Closed-form bounds for a C₂₄H₁₆ hydrocarbon with five hexagons in the Hubbard model

The molecule is C₂₄H₁₆, with the SMILES C=C1C=CC2=C3C1=CC1=CC=CC(C4=CC=CC=C4)=C1C3=CC=C2. Its 24 carbons, numbered in that order, have one π orbital each, and the 28 bonds are 1–2–…–19, 20–21–22–23–24, 2–7, 5–24, 6–21, 9–20, 13–20 and 14–19. The Hamiltonian is H = −t Σ hᵢⱼ + U Σ nᵢ↑nᵢ↓, where hᵢⱼ = Σσ (c†ᵢσ cⱼσ + h.c.) hops along a bond. Here t = 1 and U = 2, so energies are in units of t.

We bracket E₀, the lowest energy of this finite lattice model with 24 π electrons, from the bond graph and its spectrum. Working figures are rounded, while bounds come from interval arithmetic.

Bounds are rounded outwards (lower ones down, upper ones up), and working figures to the nearest. Gaps and percentages come from the printed bounds, and a percentage after “at least” is rounded down.

The graph is bipartite, with the 12 atoms 1, 3, 5, 7, 9, 11, 13, 15, 17, 19, 21 and 23 on one sublattice and 12 on the other, so by Lieb's theorem the ground state has spin 0. Its adjacency matrix A has no zero eigenvalues, and the eigenvalues are ±x, where y = x² solves y¹² − 28y¹¹ + 337y¹⁰ − … + 100 = 0. So x = 2.567, 2.255, 1.972, 1.848, 1.523, 1.386, 1.150, 1 (three times), 0.593 and 0.329. Dropping the repulsion gives E₀ ≥ −2Σx ≥ −33.247.

Langer and Mattis's bound splits H − 12 by spin, into two copies of Tσ + 0.5Σsᵢ(nᵢσ − ½), where Tσ is one spin's hopping and sᵢ = 2nᵢ,−σ − 1 = ±1 is conserved. With s the diagonal matrix of those signs, each is at least −½tr√(A² + 0.25 − 0.5(As + sA)). Changing sign on one sublattice reverses only the last term, so by concavity it can be dropped:
E₀ ≥ 12 − tr√(A² + 0.25) ≈ 12 − 2(2.615 + 2.310 + 2.034 + 1.914 + 1.603 + 1.473 + 1.254 + 3×1.118 + 0.776 + 0.599) = −23.864, and the certified bound is E₀ ≥ −23.865.

Counting closed walks avoids the eigenvalues. From tr A² = 56, Jensen's inequality gives E₀ ≥ 12 − 24√(7/3 + 0.25) ≥ −26.575. The graph has 28 bonds, 41 two-bond paths, 61 three-bond paths, nine three-armed stars and five 6-cycles, so tr A⁴ = 2×28 + 4×41 = 220 and tr A⁶ = 2×28 + 12×41 + 6×61 + 12×9 + 12×5 = 1082. The Gauss rule with these moments of y = x² has nodes at the roots of 134y² − 853y + 762, 1.0748 and 5.2909, with weights 16.8358 and 7.1642. It can only overestimate √(y + 0.25), whose fourth derivative is negative, so E₀ ≥ −24.242, which recovers 86% of the 2.710 that Jensen lost.

From above, the free determinant has double occupancy 1/4 on each atom, so E₀ ≤ 12 − 2Σx ≤ −21.246. A self-consistent unrestricted determinant reaches −21.296, with |n↑ − n↓| = 0.60 (1), 0.32 (8), 0.29 (4), 0.27 (3), 0.24 (2), 0.21 (24), 0.20 (22), 0.17 (7), 0.16 (10), 0.15 (23), 0.14 (5), 0.13 (12), 0.12 (20), 0.11 (6, 11, 21), 0.10 (9, 13), 0.04 (15, 17, 19) and 0.03 (14, 16, 18) on the atoms in brackets.

The free determinant Φ can also be mixed with Σ(nᵢ↑ − ½)(nᵢ↓ − ½)Φ. Φ's bond orders pᵢⱼ = (sign A)ᵢⱼ run from 0.381 on 13–14 to 0.805 on 3–4. Before rounding, they have Σp⁴ = 4.223 over all pairs and Σp³ = 6.386 over bonds. By Wick's theorem the new state has norm² v = (24 + 2×4.223)/16 = 2.028, and lies (33.246 + 2×6.386)/(4v) = 5.673 above Φ. This two-state mixture has about −21.246 + 2.8365 − √(2.8365² + 4v), and gives E₀ ≤ −22.429.

With the two-state mixture, −23.865 ≤ E₀ ≤ −22.429, a gap of 6.4% of that state's binding energy from separate atoms. A matrix-product state of bond dimension 200 reaches −22.822, so at least 27% of that gap is on the upper side. Redoing the closed-form constructions at other U gives:

U | E₀ ≥ | ≤ free determinant | ≤ two-state mixture | gap to the best of these
0.25 | −31.793 | −31.746 | −31.768 | 0.079%
0.5 | −30.430 | −30.246 | −30.334 | 0.32%
1 | −27.957 | −27.246 | −27.583 | 1.4%
3 | −20.653 | −15.246 | −17.537 | 18%
4 | −18.094 | −9.246 | −12.772 | 42%